Grand potential of free fermions on the triangular lattice with third neighbours at T = 1

The infinite triangular lattice with third neighbours has a site at each integer (r₁,r₂). Bonds join sites that differ by (1,0), (0,1), (2,0), (1,−1), (0,2) or (2,−2). Spinless fermions hop with the one-particle matrix h, whose elements are −1 on every bond, with site energies −1 measured from the chemical potential. With Boltzmann's constant 1, bound W = −1/2 − T ln 2 − Ω, where Ω is the grand potential per site.

Bounds are rounded outwards (lower ones down, upper ones up), and the gaps between them come from the printed numbers.

Over h's eigenvalues ε, Ω = ⟨ε⟩/2 − T⟨ln 2cosh(ε/2T)⟩. So W is the mean of g(x) = ln cosh((1/2)√x) over the spectrum of x = h². As a sum of T ln(1 + x/ν²) over Matsubara frequencies ν, g has derivatives of alternating sign. The largest absolute row sum of h is 13, so x ≤ 169.

Summing the squares in a row of hᵏ gives the diagonal of h²ᵏ.
h²: 13×1² = 13; h⁴: 13² + 12×6² + 6×5² + 24×2² + 6×1² = 853; h⁶: 79² + 6×72² + 6×57² + 6×48² + 12×33² + 6×22² + 6×18² + 12×15² + 6×12² + 12×6² + 30×3² + 6×1² = 92851.

For k = 0, 1, …, the moments mₖ = ⟨xᵏ⟩ begin 1, 13, 853, 92851, 11799397, 1603966093, 226858595899, 32965761707815. The means of (169 − x)xᵏ begin 156, 1344, 51306, 3892422, 390132000, 44211673818.

A Gauss, Radau or Lobatto rule replaces the spectrum by a few weighted nodes with the same moments up to order K, fixing none, one or both ends of x's range as nodes. The others are the roots of a polynomial that is orthogonal under the weight which vanishes at those ends. The rule integrates a Hermite interpolant of g, whose remainder has one sign, so rules with a node at 0 give lower bounds and the others upper bounds.
K = 1: Lobatto gives (12/13) g(0) + (1/13) g(169), so W ≥ 0.446.
   Gauss gives g(13), so W ≤ 1.137.
K = 2: Radau gives (684/853) g(0) + (169/853) g(853/13), so W ≥ 0.665.
   Radau gives (676/695) g(112/13) + (19/695) g(169) ≈ 0.804 + 0.159, so W ≤ 0.963.
K = 3: Lobatto gives 0.7148 g(0) + 0.2691 g(8551/224) + 0.01613 g(169) ≈ 0 + 0.645 + 0.094, so W ≥ 0.739.
   Gauss, from the roots of 114x² − 13627x + 79909, gives 0.9364 g(6.184) + 0.063602 g(113.35) ≈ 0.5901 + 0.2945, so W ≤ 0.885.
K = 4: Radau, from the roots of 79909x² − 12365043x + 240596240, gives 0.61519 g(0) + 0.34615 g(22.824) + 0.038656 g(131.91) ≈ 0 + 0.590 + 0.195, so W ≥ 0.785.
   Radau, from the roots of 172150x² − 14951738x + 72197487, gives 0.90869 g(5.1319) + 0.08129 g(81.72) + 0.01002 g(169) ≈ 0.4891 + 0.3111 + 0.0582, so W ≤ 0.859.

Gaps are relative to the last row's midpoint, W ≈ 0.820, and some odd K are skipped.
K | W ≥ | W ≤ | gap/W
5 | 0.801 | 0.841 | 4.9%
6 | 0.810 | 0.832 | 2.7%
7 | 0.814 | 0.827 | 1.6%
8 | 0.8167 | 0.8234 | 0.82%
10 | 0.8189 | 0.8211 | 0.27%
12 | 0.81968 | 0.82039 | 0.087%
14 | 0.81990 | 0.82015 | 0.030%
16 | 0.819976 | 0.820058 | 0.010%
18 | 0.820003 | 0.820032 | 0.0035%
20 | 0.8200127 | 0.8200226 | 0.0012%
These rules and 20 exact moments took 0.2 s. The high-temperature series begins with about 1.625 − 4.443 + 32.24 − 310.9 ≈ −281.5, with growing terms. Over a range of T, K = 8 gives:
T | W ≥ | W ≤
4 | 0.356906 | 0.356907
2 | 0.58030 | 0.58043
1 | 0.8167 | 0.8234
1/2 | 0.993 | 1.042
1/4 | 1.090 | 1.198

Now reverse the hopping's sign on the (1,−1) bonds.
h²: 13×1² = 13; h⁴: 13² + 6×5² + 36×2² + 6×1² = 469; h⁶: 55² + 6×45² + 6×24² + 6×18² + 12×12² + 6×10² + 12×9² + 12×6² + 42×3² + 6×1² = 24691.
The moments become 1, 13, 469, 24691, 1503013, 97944013, …, first differing at m₂. With the same K for both models, it takes K = 4 to prove that this lowers Ω, by W ≥ 0.915 against the old bound, W ≤ 0.859.